A parabolic quantum dot with Rashba coupling in a magnetic field

An electron in the continuum plane has H = ½π² + 2r² + 1.5(σ_xπ_y − σ_yπ_x) − 0.1σ_z, with π = p + 1.5(−y, x) for a field B = 3, Pauli matrices σ and ħ = m = e = 1. Enclose E, the lowest level with J = L_z + σ_z/2 = −5/2.

Bounds, including intermediate ones, are rounded outwards (lower ones down, upper ones up). Relative gaps and percentages come from the printed numbers.

The Fock–Darwin frequencies are Ω = √(4 + 2.25) = 2.5 and Ω ± B/2 = 4 and 1. With n₊ and n₋ circular quanta, L_z = n₊ − n₋ and the energy is 2.5 + 4n₊ + n₋ − 0.1σ_z. The coupling raises n₊ while turning ↑ to ↓, with the squared element (1.5·4)²(n₊ + 1)/2.5 = 14.4(n₊ + 1), and raises n₋ while turning ↓ to ↑, with 0.9(n₋ + 1). The sector is a chain with energies aᵢ and bonds bᵢ from i to i + 1:
i | n₊, n₋, spin | aᵢ | bᵢ²
0 | 0, 2, ↓ | 4.6 | 2.7
1 | 0, 3, ↑ | 5.4 | 14.4
2 | 1, 3, ↓ | 9.6 | 3.6
3 | 1, 4, ↑ | 10.4 | 28.8
4 | 2, 4, ↓ | 14.6 | 4.5
5 | 2, 5, ↑ | 15.4 | 43.2
6 | 3, 5, ↓ | 19.6 | 5.4
7 | 3, 6, ↑ | 20.4 | 57.6
8 | 4, 6, ↓ | 24.6 | 6.3
9 | 4, 7, ↑ | 25.4 | 72

Read as a gauge field, the coupling costs 2.25, and the diamagnetic inequality gives H ≥ 2 − 2.25 − 0.1 = −0.35. Completing a square on each mode instead leaves 2.5 − 0.1 − 3.6 for ↑ and 2.5 + 0.1 − 0.9 for ↓, so H ≥ −1.2.

Cutting the chain gives upper bounds. For lower bounds, Cauchy–Schwarz trades each bond b of the tail for shifts −w and −b²/w of its two sites. If the tail then stays above ε, there are at most as many levels below ε as negative pivots dᵢ = aᵢ − ε − bᵢ²/dᵢ₊₁.

Keep 4 sites, with w alternating between 2.9 and 0.44 from b₃ on. Site 4 becomes 14.6 − 0.44 − 28.8/2.9 ≥ 4.228, and site 5 becomes 15.4 − 2.9 − 4.5/0.44 ≥ 2.272. Every two sites these rise by 0.034 and 3.0. At ε = 2.162:
  d₃ = 8.238 − 2.9 ≈ 5.338
  d₂ = 7.438 − 3.6/5.338 ≈ 6.76359
  d₁ = 3.238 − 14.4/6.76359 ≈ 1.10895
  d₀ = 2.438 − 2.7/1.10895 ≈ 0.0033
With no negative pivots, E ≥ 2.162. The plain cut at ε = 2.204 has
  d₃ = 8.196
  d₂ = 7.396 − 3.6/8.196 ≈ 6.95676
  d₁ = 3.196 − 14.4/6.95676 ≈ 1.12607
  d₀ = 2.396 − 2.7/1.12607 ≈ −0.0017
With one negative pivot, E ≤ 2.204.

Keep 8 sites, with w alternating between 2.9 and 0.31 from b₇ on. Site 8 becomes 24.6 − 0.31 − 57.6/2.9 ≥ 4.4279310, and site 9 becomes 25.4 − 2.9 − 6.3/0.31 ≥ 2.1774193. Every two sites these rise by 0.034 and 2.1. At ε = 2.1728711:
  d₇ = 18.2271289 − 2.9 ≈ 15.32713
  d₆ = 17.4271289 − 5.4/15.32713 ≈ 17.074812
  d₅ = 13.2271289 − 43.2/17.074812 ≈ 10.697086
  d₄ = 12.4271289 − 4.5/10.697086 ≈ 12.0064536
  d₃ = 8.2271289 − 28.8/12.0064536 ≈ 5.8284189
  d₂ = 7.4271289 − 3.6/5.8284189 ≈ 6.80946568
  d₁ = 3.2271289 − 14.4/6.80946568 ≈ 1.112425533
  d₀ = 2.4271289 − 2.7/1.112425533 ≈ 0.00000014
With no negative pivots, E ≥ 2.1728711. The plain cut at ε = 2.1728724 has
  d₇ = 18.2271276
  d₆ = 17.4271276 − 5.4/18.227128 ≈ 17.1308659
  d₅ = 13.2271276 − 43.2/17.1308659 ≈ 10.70536365
  d₄ = 12.4271276 − 4.5/10.70536365 ≈ 12.00677756
  d₃ = 8.2271276 − 28.8/12.00677756 ≈ 5.82848235
  d₂ = 7.4271276 − 3.6/5.82848235 ≈ 6.809471101
  d₁ = 3.2271276 − 14.4/6.809471101 ≈ 1.112425917
  d₀ = 2.4271276 − 2.7/1.112425917 ≈ −0.00000032
With one negative pivot, E ≤ 2.1728724.

In exact arithmetic, with gaps relative to the oscillator energy 2.5:
sites | first w | lower | upper | relative gap | seconds
1 | 3 | 1.5 | 4.7 | 1.3 | 0.03
2 | 2.9 | 1.5 | 3.4 | 0.76 | 0.04
3 | 0.68 | 2.16 | 2.28 | 0.048 | 0.05
4 | 2.9 | 2.162 | 2.204 | 0.017 | 0.04
5 | 0.44 | 2.1728 | 2.1744 | 6.4e-4 | 0.04
6 | 2.9 | 2.17281 | 2.17317 | 1.4e-4 | 0.04
8 | 2.9 | 2.1728711 | 2.1728724 | 5.2e-7 | 0.04
10 | 2.9 | 2.1728712778 | 2.1728712800 | 8.8e-10 | 0.04

The eigenstate's weights on sites 0 to 7 are about 0.2534, 0.5529, 0.1717, 0.0182, 0.0036, 1.4e-4, 2.1e-5 and 4.7e-7 (uncertified). The unrounded weights of all sites give ⟨σ_z⟩ ≈ 0.142. Second-order perturbation theory from site 0 gives 4.6 − 2.7/0.8 ≈ 1.225, which is below the best lower bound by 38% of 2.5.

The lowest level at six values of J:
J | without the coupling | lower | upper
3/2 | 6.4 | 2.68296 | 2.68297
1/2 | 2.4 | 0.11315 | 0.11316
−1/2 | 2.6 | 0.71837 | 0.71838
−3/2 | 3.6 | 1.42165 | 1.42166
−5/2 | 4.6 | 2.17287 | 2.17288
−7/2 | 5.6 | 2.95406 | 2.95407
Of these, J = 1/2 is the lowest.